Cutting an open chain of 16 sites into fragments: lower bounds in the Hubbard model

The 16 sites have one orbital each, and the 15 bonds are 1–2–…–16. The Hamiltonian is H = −t Σ hᵢⱼ + U Σ nᵢ↑nᵢ↓, where hᵢⱼ = Σσ (c†ᵢσ cⱼσ + h.c.) hops along a bond. Here t = 1 and U = 8, so energies are in units of t.

We bound E₀, the lowest energy of this finite lattice model with 14 electrons, using interacting pieces of at most four sites.

Bounds are rounded outwards (lower ones down, upper ones up, after a tiny safety margin that can shift even round values). Gaps and percentages come from the printed numbers.

From above, the best determinant found, with Sᶻ = 1, gives −5.606 and a matrix-product state of bond dimension 200 gives E₀ ≤ −8.066, with a hopping energy of −11.8. For a lower bound, put xᵢ = nᵢ − 1 and qᵢ = xᵢ²/2. Since Σxᵢ = −2, the on-site terms equal 8Σqᵢ − 8, and any multiple μ(Σxᵢ + 2) can be subtracted. If H is cut into pieces, E₀ is at least the sum of their lowest eigenvalues, each taken over all electron numbers N and spins S (Anderson's bound).

Start with the stars (a site and its neighbours). A piece that lies inside a larger one is dropped. Each term is shared equally among those of the 14 pieces that contain it. Here μ = −2.4, which leaves a constant of −3.2. Like pieces share a row.

piece | how many | N, S | energy ≥
−h₁₂ − 0.5h₂₃ + 8q₁ + 4q₂ + (8/3)q₃ + 2.4x₁ + 1.2x₂ + 0.8x₃ | 2 | 3, 1/2 | −0.721
−0.5(h₂₃ + h₃₄) + 4q₂ + (8/3)(q₃ + q₄) + 1.2x₂ + 0.8(x₃ + x₄) | 2 | 3, 1/2 | −0.460
−0.5(h₃₄ + h₄₅) + (8/3)(q₃ + q₄ + q₅) + 0.8(x₃ + x₄ + x₅) | 10 | 3, 1/2 | −0.499

So E₀ ≥ −3.2 − 2×0.721 − 2×0.460 − 10×0.499 = −10.552. The pieces' ground states disagree: ⟨h₂₃⟩ is 0.48 in {1, 2, 3} but 0.70 in {2, 3, 4} (the symmetry-averaged trial state has 0.64), and ⟨q₃⟩ is 0.017 in {1, 2, 3} but 0.062 in {2, 3, 4} (the trial state has 0.098). Moving a little of a term to the piece where it contributes the higher energy raises the sum.

The next table tunes the shares, then adds a free-electron piece that spans the whole graph (its minimum is −Σ|one-electron levels|), and then lets overlapping pieces trade terms Sᵢ·Sⱼ, xᵢxⱼ and longer hops that cancel in the sum. Each entry has its own tuned μ.

pieces | how many | sites in each | equal | tuned | free piece | trades | gap/hopping energy | seconds
bonds | 15 | 2 | −12.95 | −12.84 | −12.79 | −12.79 | 40% | 0.8
stars | 14 | 3 | −10.04 | −9.56 | −9.56 | −9.56 | 13% | 1.0
connected sets of four | 13 | 4 | −9.63 | −8.82 | −8.82 | −8.81 | 6.3% | 1.4

For the connected sets of four, the three steps remove 52%, 0% and 1% of the equal shares' gap.

Here is a whole certificate on the connected sets of four, with the shares from the column “tuned” rounded. Here μ = −2.72, which leaves a constant of −2.56. Copies are images under the twofold symmetry of H. A piece's slack is its mean in the symmetry-averaged trial state less its bound.

piece | copies | N, S | energy ≥ | slack
−(h₁₂ + h₂₃) − 0.5h₃₄ + 8(q₁ + q₂) + 5.9q₃ + 2.13q₄ + 2.72(x₁ + x₂) + 2.04x₃ + 0.82x₄ | 2 | 3, 1/2 | −0.973 | 0.054
0.01(q₃ + q₄) | 2 | 2, 0 or 2, 1 | −0.001 | 0.003
−0.5h₃₄ − 0.83h₄₅ − 0.48h₅₆ + 2.09q₃ + 5.21q₄ + 5.25q₅ + 1.92q₆ + 0.68x₃ + 1.69x₄ + 1.81x₅ + 0.67x₆ | 2 | 3, 1/2 | −0.779 | 0.104
−0.17h₄₅ − 0.3h₅₆ − 0.19h₆₇ + 0.65q₄ + 1.91q₅ + 1.95q₆ + 0.74q₇ + 0.21x₄ + 0.64x₅ + 0.67x₆ + 0.26x₇ | 2 | 3, 1/2 | −0.290 | 0.043
−0.22(h₅₆ + h₇₈) − 0.38h₆₇ + 0.84q₅ + 2.46q₆ + 2.44q₇ + 0.86q₈ + 0.27x₅ + 0.83x₆ + 0.84x₇ + 0.29x₈ | 2 | 3, 1/2 | −0.353 | 0.057
−0.43(h₆₇ + h₈₉) − 0.7h₇₈ + 1.67q₆ + 4.53q₇ + 4.58q₈ + 1.69q₉ + 0.55x₆ + 1.53x₇ + 1.56x₈ + 0.57x₉ | 2 | 4, 0 | −0.675 | 0.111
−0.08(h₇₈ + h₉,₁₀) − 0.14h₈₉ + 0.29(q₇ + q₁₀) + 0.87(q₈ + q₉) + 0.09(x₇ + x₁₀) + 0.3(x₈ + x₉) | 1 | 4, 0 | −0.135 | 0.025

So E₀ ≥ −2.56 − 2×0.973 − 2×0.001 − 2×0.779 − 2×0.290 − 2×0.353 − 2×0.675 − 0.135 = −8.837. The slacks of all copies add up to 0.769, which is this certificate's gap up to rounding, and 29% of that lies in the piece on {6, 7, 8, 9} and its image. The best entry in the table of all the cuts gives −8.81 ≤ E₀ ≤ −8.066.